Quantum free energy of a double well coupled to two oscillators at T = 1/2

With ħ and Boltzmann's constant 1, H = (p_x² + p_y² + p_z²)/2 + V on the whole of space, and V = −2x² + (1/2)(−(1/2)x + y)² + (9/2)(−(1/2)x + z)² + (1/4)x⁴. Bound F = −T ln Z, where Z = tr e^(−H/T).

Bounds are rounded outwards (lower ones down, upper ones up), and the gaps between them come from the printed numbers, unless stated otherwise.

Expanded, V = (1/4)x⁴ − (3/4)x² − (1/2)xy − (9/2)xz + (1/2)y² + (9/2)z².

Take a Gaussian state centred at (37/20, 93/100, 93/100) with covariances [19/100, 1/25, 1/20; 1/25, 67/100, 1/50; 1/20, 1/50, 19/100] in position and [22/15, −1/15, −1/3; −1/15, 2/3, 0; −1/3, 0, 22/15] in momentum. By Wick, ⟨x⁴⟩ ≈ 15.7235, ⟨x²⟩ ≈ 3.6125, ⟨xy⟩ ≈ 1.7605, ⟨xz⟩ ≈ 1.7705, ⟨y²⟩ ≈ 1.5349 and ⟨z²⟩ ≈ 1.0549, so ⟨H⟩ ≈ 1.8000 + 3.9309 − 2.7094 − 0.8803 − 7.9673 + 0.7675 + 4.7471 ≈ −0.3115. The covariances' product has eigenvalues (n + ½)² = 0.251346, 0.268482, 0.445505, and those Bose occupations give the entropy S = Σ[(n + 1)ln(n + 1) − n ln n] ≈ 0.5813. Any state has ⟨H⟩ − TS ≥ F (Gibbs–Bogoliubov), so F ≤ −0.6021.

Oscillator states |n,m,l⟩ of frequencies 37/12, 1 and 3 about (11/6, 11/12, 11/12) have ⟨H⟩ ≈ 0.039445n² + 2.9730n + m + 3l − 0.41145, whose lowest values are −0.411, 0.589, 1.589, 2.589, 2.589, 2.601, 3.589. By Peierls's inequality their Boltzmann factors sum to at most Z, so all those with n, m, l ≤ 9 together give F ≤ −0.4866.

From below, V = (37/28)x² − (1/2)xy − (9/2)xz + (1/2)y² + (9/2)z² − 841/196 + P with P = (1/4)(x² − 29/7)² ≥ 0. Dropping P lowers every level, and leaves a harmonic well with floor −841/196, Hessian [37/14, −1/2, −9/2; −1/2, 1, 0; −9/2, 0, 9] and ω² = 0.0934684, 1.2134505, 11.3359382. The floor plus Σ T ln(2 sinh(ω/2T)), about −4.290816 − 0.238194 + 0.492260 + 1.682849, gives F ≥ −2.3540.

Another split, picked for its gap in a larger basis, is V = (9/4)x² − (1/2)xy − (9/2)xz + (1/2)y² + (9/2)z² − 9 + P with P = (1/4)(x² − 6)². Now keep P, and let Π project on the harmonic well's states of few quanta. The levels of ΠHΠ bound F from above. Replacing P by the smaller PΠ(ΠPΠ)⁻¹ΠP (Bazley–Fox) bounds it from below, and changes only finitely many harmonic levels, so the rest sum exactly. Gaps are relative to the estimated mean energy above V's minimum, Δ ≈ 3.66.
quanta | states | F ≥ | F ≤ | gap/Δ | time
1 | 4 | −4.678 | 1.407 | 166% | 0.01 s
2 | 10 | −3.822 | 0.587 | 120% | 0.02 s
3 | 20 | −2.976 | −0.062 | 80% | 0.03 s
4 | 35 | −2.171 | −0.527 | 45% | 0.04 s
6 | 84 | −1.129 | −0.905 | 6.1% | 0.1 s
8 | 165 | −0.987 | −0.947 | 1.1% | 0.3 s
11 | 364 | −0.9729 | −0.9692 | 0.10% | 2 s
14 | 680 | −0.97191 | −0.97152 | 0.011% | 5 s
With 165 states the first levels lie in [−0.55, −0.52], [−0.55, −0.50], [0.41, 0.47], [0.42, 0.48], [1.29, 1.43], [1.35, 1.50], [1.43, 1.52]. With the first split, 84 states would leave an unrounded gap of 24% of Δ. That split's harmonic bound beats the first row's lower bound.

These are the bounds on F over a range of temperatures, with each simple method's parameters chosen anew.
T | harmonic: F ≥ | 680 states | Gaussian: F ≤ | Peierls: F ≤
1 | −3.618 | [−1.887, −1.883] | −1.131 | −0.967
1/2 | −2.354 | [−0.972, −0.971] | −0.602 | −0.486
1/4 | −1.944 | [−0.718, −0.716] | −0.522 | −0.421
1/8 | −1.810 | [−0.626, −0.625] | −0.520 | −0.417